One electron on the bare nuclei of pyrimidine

The 10 nuclei of C₄H₄N₂ are fixed by this idealized Z-matrix, in bohr and degrees:
C1
C2 C1 2.6
N3 C2 2.55 C1 123.5
C4 N3 2.55 C2 115.5 C1 0
N5 C4 2.55 N3 126 C2 0
C6 N5 2.55 C4 115.5 N3 0
H7 C1 2.05 C2 122 N3 180
H8 C2 2.05 C1 121 C6 180
H9 C4 2.05 N3 117 C2 180
H10 C6 2.05 C1 121 C2 180
One nonrelativistic electron in ℝ³ has H = −½Δ − Σ Zᵢ/rᵢ in atomic units. We enclose the deepest levels of this ion, C₄H₄N₂⁴¹⁺.

Bounds are rounded outwards (lower ones down, upper ones up). Percentages come from the printed numbers.

Near a nucleus Z, the other 9 attract by Φ + U₁ + U₂ + …, where the multipole Uₗ has the angular mean square (Mₗrˡ)²/(2l+1), so M₁ is the field. Its 1s level should be near e = −Z²/2 − Φ. Distances are shown rounded, but all sums use them unrounded.
C1: Φ = 6/2.6 + 2×7/4.54 + 6/5.08 + 6/2.60 + 1/2.05 + 2×1/4.06 + 1/7.13 ≈ 10.002, so e ≈ −28.002. The fields, 0.89 from C2, 0.89 from C6, 0.34 from N3, 0.34 from N5 and 5 more, combine to M₁ = 1.56; M₂ = 0.519 and M₃ = 0.257.
C2: Φ = 6/2.6 + 7/2.55 + 6/4.31 + 7/5.15 + 6/4.41 + 1/4.08 + 1/2.05 + 1/6.16 + 1/6.31 ≈ 10.217, so e ≈ −28.217. The fields, 1.1 from N3, 0.89 from C1, 0.32 from C4, 0.31 from C6 and 5 more, combine to M₁ = 1.55; M₂ = 0.577 and M₃ = 0.282.
N3: Φ = 6/4.54 + 2×6/2.55 + 7/4.54 + 6/5.15 + 1/6.39 + 1/3.90 + 1/3.93 + 1/7.20 ≈ 9.540, so e ≈ −34.040. The fields, 0.92 from C2, 0.92 from C4, 0.34 from N5, 0.29 from C1 and 5 more, combine to M₁ = 1.80; M₂ = 0.513 and M₃ = 0.246.
C4: Φ = 6/5.08 + 2×6/4.31 + 2×7/2.55 + 1/7.13 + 2×1/6.15 + 1/2.05 ≈ 10.406, so e ≈ −28.406. The fields, 1.1 from N3, 1.1 from N5, 0.32 from C2, 0.32 from C6 and 5 more, combine to M₁ = 1.59; M₂ = 0.625 and M₃ = 0.309.
N5: Φ = 6/4.54 + 6/5.15 + 7/4.54 + 2×6/2.55 + 1/6.39 + 1/7.20 + 1/3.93 + 1/3.90 ≈ 9.539, so e ≈ −34.039. The fields, 0.92 from C4, 0.92 from C6, 0.34 from N3, 0.29 from C1 and 5 more, combine to M₁ = 1.80; M₂ = 0.513 and M₃ = 0.246.
C6: Φ = 6/2.60 + 6/4.41 + 7/5.15 + 6/4.31 + 7/2.55 + 1/4.08 + 1/6.31 + 1/6.16 + 1/2.05 ≈ 10.216, so e ≈ −28.216. The fields, 1.1 from N5, 0.89 from C1, 0.32 from C4, 0.31 from C2 and 5 more, combine to M₁ = 1.55; M₂ = 0.576 and M₃ = 0.282.

Cutting space into disjoint balls and their exterior, with Neumann conditions, lowers every level. For a nucleus alone in a ball of radius d, the slopes of hydrogen's regular s and p solutions at Zd give floors, in units of Z²: N (d = 0.8) has its first two levels above −0.503×49 and −0.181×49; C (d = 0.9) has its first two levels above −0.504×36 and −0.183×36; H (d = 0.6) has no level under −2.557. In N3's ball the others attract by at most Σ Z/(distance − 0.8) ≈ 6/3.74 + 2×6/1.75 + 7/3.74 + 6/4.35 + 1/5.59 + 1/3.10 + 1/3.13 + 1/6.40, which rounds up to 12.7. The exterior's potential is harmonic, so it is lowest on some ball's surface. For each ball, here are that attraction, the floors under its first two levels, and the floor under the potential on its surface.
ball | others | first | second | surface
C1 | 14.1 | −32.3 | −20.7 | −20.8
C2, C6 | 14.5 | −32.7 | −21.1 | −21.2
N3, N5 | 12.7 | −37.4 | −21.6 | −21.5
C4 | 14.9 | −33.1 | −21.5 | −21.6
H9 (the worst H) | 11.9 | −14.5 | – | −13.6
So at most 6 levels lie under ρ = −21.6, set by N3's second level, and the ground energy is at least −37.4, against −882 for the united atom.

With that count, Temple's lower bound lies about σ²/(−21.6 − e) under the energy of a trial function with variance σ². A plain 1s has σ² ≈ M₁²/Z² + 9M₂²/2Z⁴ + 45M₃²/Z⁶. The factor 1 + Σ Uₗ(1/(lZ²) + r/((l+1)Z)), over l ≤ L, cancels those multipoles and gains about 9M₁²/4Z⁴ + 15M₂²/2Z⁶ + 525M₃²/8Z⁸.
C1: σ² ≈ 1.56²/36 + 0.519²/288 + 0.257²/1037 ≈ 0.069, and with every remainder bounded it is at most 0.069, costing 0.069/6.40 = 0.011. Polarizing gains 0.0042 + 4.3×10⁻⁵ + 2.6×10⁻⁶, and leaves σ² ≤ 0.0014, 0.00025, 0.00016 for L = 1, 2, 3.
C2: σ² ≈ 1.55²/36 + 0.577²/288 + 0.282²/1037 ≈ 0.068, and with every remainder bounded it is at most 0.069, costing 0.069/6.62 = 0.010. Polarizing gains 0.0042 + 5.4×10⁻⁵ + 3.1×10⁻⁶, and leaves σ² ≤ 0.0016, 0.00027, 0.00017 for L = 1, 2, 3.
N3: σ² ≈ 1.80²/49 + 0.513²/534 + 0.246²/2614 ≈ 0.067, and with every remainder bounded it is at most 0.068, costing 0.068/12.4 = 0.0055. Polarizing gains 0.0030 + 1.7×10⁻⁵ + 6.9×10⁻⁷, and leaves σ² ≤ 0.00064, 0.00011, 7.2×10⁻⁵ for L = 1, 2, 3.
C4: σ² ≈ 1.59²/36 + 0.625²/288 + 0.309²/1037 ≈ 0.072, and with every remainder bounded it is at most 0.072, costing 0.072/6.81 = 0.011. Polarizing gains 0.0044 + 6.3×10⁻⁵ + 3.7×10⁻⁶, and leaves σ² ≤ 0.0019, 0.00031, 0.00018 for L = 1, 2, 3.
N5: σ² ≈ 1.80²/49 + 0.513²/534 + 0.246²/2614 ≈ 0.067, and with every remainder bounded it is at most 0.068, costing 0.068/12.4 = 0.0055. Polarizing gains 0.0030 + 1.7×10⁻⁵ + 6.9×10⁻⁷, and leaves σ² ≤ 0.00064, 0.00011, 7.2×10⁻⁵ for L = 1, 2, 3.
C6: σ² ≈ 1.55²/36 + 0.576²/288 + 0.282²/1037 ≈ 0.068, and with every remainder bounded it is at most 0.069, costing 0.069/6.62 = 0.010. Polarizing gains 0.0042 + 5.3×10⁻⁵ + 3.1×10⁻⁶, and leaves σ² ≤ 0.0016, 0.00027, 0.00017 for L = 1, 2, 3.

Lehmann's method treats the 6 functions together: if (H−λ)(H−ρ) is negative on the span of m of them, m levels lie between λ and ρ. Terms between sites are bounded by Cauchy–Schwarz. This and Ritz's upper bounds take 0.8 s of interval arithmetic. The table has each level's enclosure without polarization, its widths before rounding as L grows, and the best enclosure.
level | near | L=0 | widths at L=1, 2, 3 | best | width/Φ
1 | N3 | [−34.0450, −34.0395] | 5×10⁻⁵, 8×10⁻⁶, 5×10⁻⁶ | [−34.042639, −34.042633] | 6×10⁻⁵%
2 | N5 | [−34.0449, −34.0394] | 5×10⁻⁵, 8×10⁻⁶, 5×10⁻⁶ | [−34.042506, −34.042500] | 6×10⁻⁵%
3 | C4 | [−28.417, −28.405] | 0.0003, 4×10⁻⁵, 2×10⁻⁵ | [−28.41028, −28.41024] | 0.0004%
4 | C2 | [−28.228, −28.216] | 0.0002, 5×10⁻⁵, 3×10⁻⁵ | [−28.22110, −28.22106] | 0.0004%
5 | C6 | [−28.227, −28.216] | 0.0002, 5×10⁻⁵, 3×10⁻⁵ | [−28.22048, −28.22044] | 0.0004%
6 | C1 | [−28.013, −28.001] | 0.0002, 5×10⁻⁵, 3×10⁻⁵ | [−28.00597, −28.00593] | 0.0004%

Only the rounding of the Z-matrix makes Φ differ within {C2, C6} and {N3, N5}, which symmetry would make equivalent. The C levels spread over at least 0.404, from C4 up to C1. To more digits C4's e is in [−28.4058075, −28.4058074], so level 3 lies between 0.00443 and 0.00448 below it. The balls' −37.4 was 9.9% too low.